¹⁶N in the p1/2–s1/2–d5/2 shell model with a surface delta force, spin 0

¹⁶N is modelled as one proton and three neutrons outside an inert ¹²C core, in the finite basis of the orbits 0p1/2, 1s1/2 and 0d5/2 at ε = 0, 3.1 and 3.9 MeV. They interact only through the surface delta force −4πA δ(Ω₁₂), with all radial integrals set to 1 and A = 0.8 MeV. Bound E, the lowest of the 15 levels with spin I = 0 and either parity.

After allowing for any numerical error, bounds are rounded outwards (lower ones down, upper ones up). Gaps come from the printed numbers.

Diagonal elements of the interaction V, in MeV:
p1/2–p1/2, J = 0, 1: −0.80, −0.80
p1/2–s1/2, J = 0, 1: −1.60, −1.07 (T = 0) and 0, −0.53 (T = 1)
p1/2–d5/2, J = 2, 3: −1.60, −0.91 (T = 0) and 0, −0.69 (T = 1)
s1/2–s1/2, J = 0, 1: −0.80, −0.80
s1/2–d5/2, J = 2, 3: −0.64, −1.60 (T = 0) and −0.96, 0 (T = 1)
d5/2–d5/2, J = 0…5: −2.40, −1.30, −0.55, −0.73, −0.23, −1.14
Between J = 0 pairs in p1/2, s1/2, d5/2, V ≈ [−0.80, −0.80, −1.39; −0.80, −0.80, −1.39; −1.39, −1.39, −2.40].

Average over all determinants of protons (p1/2)¹, neutrons (p1/2)² (s1/2)¹. Pair counts times means of the unrounded V, isospin 0 then 1, are 1.5·(−0.800) + 1.5·(−0.800) for p1/2–p1/2 and 0.5·(−1.200) + 2.5·(−0.400) for p1/2–s1/2. With Σε = 3.1, this centroid, taken without regard to spin, is −0.90.

H is the sum over 6 pairs of V + (ε₁ + ε₂)/3, whose lowest eigenvalues, with their (J, T), are at least −2.373 (0⁺, 1), −1.128 (1⁺, 0), −0.567 (0⁻, 0) and −0.301 (2⁻, 0). So E ≥ 6·(−2.373) ≥ −14.24. By Yang's bound one pair state holds at most 4·18/(2·20) = 9/5 pairs, so filling the multiplets gives E ≥ (27/5)·(−2.373) + (3/5)·(−1.128) ≥ −13.50.

Minimizing ⟨H⟩ over two-body density matrices that obey necessary conditions gives a lower bound. Coupled to good angular momentum, the matrix has 30 entries, with ⟨I²⟩ = 0 and ⟨T²⟩ ≥ 2. D, Q and G require ⟨O†O⟩ ≥ 0 for O = aa, a†a† and a†a, and T1 and T2 require ⟨O†O + OO†⟩ ≥ 0 for a†a†a† and a†a†a, in blocks labelled by the rank, parity and isospin of O. Where a row's optimum clearly violates a block not yet imposed, one is named. The last row gives up isospin averaging, to fix exactly Z = 1 valence proton.
conditions | blocks, largest size | E ≥ | gap | violated eigenvalue | time
D | 16, 3 | −10.37 | 218% | G(1⁺, 0): −1.2 | 20 ms
DQ | 32, 3 | −10.27 | 215% | G(1⁺, 0): −1.0 | 30 ms
DG | 36, 3 | −4.47 | 70% | T2(3/2⁻, 1/2): −0.043 | 30 ms
DQG | 52, 3 | −4.47 | 70% | T2(3/2⁻, 1/2): −0.043 | 40 ms
+T1 | 75, 8 | −4.47 | 70% | T2(3/2⁻, 1/2): −0.043 | 80 ms
+T2 | 102, 24 | −4.18 | 63% | – | 0.2 s
+sharp Z | 110, 48 | −2.27 | 15% | – | 0.9 s
From above, diagonalization in the better parity sector (90 states, 20 ms) gives −1.67. So −2.27 ≤ E ≤ −1.67 MeV, with the lower bound from the +sharp Z row, whose own certificate isn't printed. Gaps to that upper bound are shares of 4.00 MeV, the depth of V's lowest eigenvalue.

In the trial state, the DQG certificate's squares make up its gap of 2.80 MeV (G 97%, D 3%). Of its 20 G blocks, these matter most. Listed, from unrounded values, are the lowest eigenvalue at the DQ optimum, the MeV lost if the block is dropped, its squares' value in the trial state, and the main transitions in its leading square (where that is well determined).
block | eigenvalue | loss | value | transitions
(1⁺, 0) | −1.00 | 1.4 | 1.70 | –
(2⁻, 0) | −0.26 | 0.73 | 0.15 | 97% d5/2→p1/2
(3⁻, 0) | −0.26 | 0.63 | 0.17 | 91% d5/2→p1/2, 9% p1/2→d5/2
(1⁻, 0) | −0.53 | 0.60 | 0.12 | 86% s1/2→p1/2, 14% p1/2→s1/2
(0⁻, 0) | −0.53 | 0.36 | 0.16 | 98% s1/2→p1/2
(3⁺, 0) | −0.16 | 0.068 | 0.19 | 69% d5/2→d5/2, 21% d5/2→s1/2, 10% s1/2→d5/2
(2⁺, 0) | −0.16 | 0.040 | 0.22 | 65% d5/2→s1/2, 35% s1/2→d5/2

The orbits' occupations (uncertified), and the number of pairs in the fullest J = 0 isotriplet:
optimum | p1/2 | s1/2 | d5/2 | pairs
DQ | 2.00 | 0.64 | 1.36 | 5.07
DQG | 2.66 | 0.53 | 0.81 | 2.14
+T1 | 2.66 | 0.53 | 0.81 | 2.14
+T2 | 2.81 | 0.48 | 0.71 | 2.11
diagonalization | 2.74 | 1.05 | 0.21 | 1.38

The lowest level of each of these spins, with the same H, has these two lower bounds and upper bound:
I | DQG | +T2, proton number fixed exactly | E ≤
0 | −4.47 | −2.27 | −1.67
1 | −4.25 | −2.45 | −1.49
2 | −3.79 | −1.94 | −0.83
3 | −2.92 | −1.02 | −0.71
4 | −1.47 | 0.39 | 2.72
5 | 0.40 | 2.24 | 3.04
6 | 2.77 | 4.58 | 6.63
These figures can't order I = 1 or 2 against I = 0. Above the I = 0 level, I = 3 lies at 0.65 to 1.56, I = 4 lies at 2.06 to 4.99 and I = 5 lies at 3.91 to 5.31 MeV, and I = 6 lies above it too.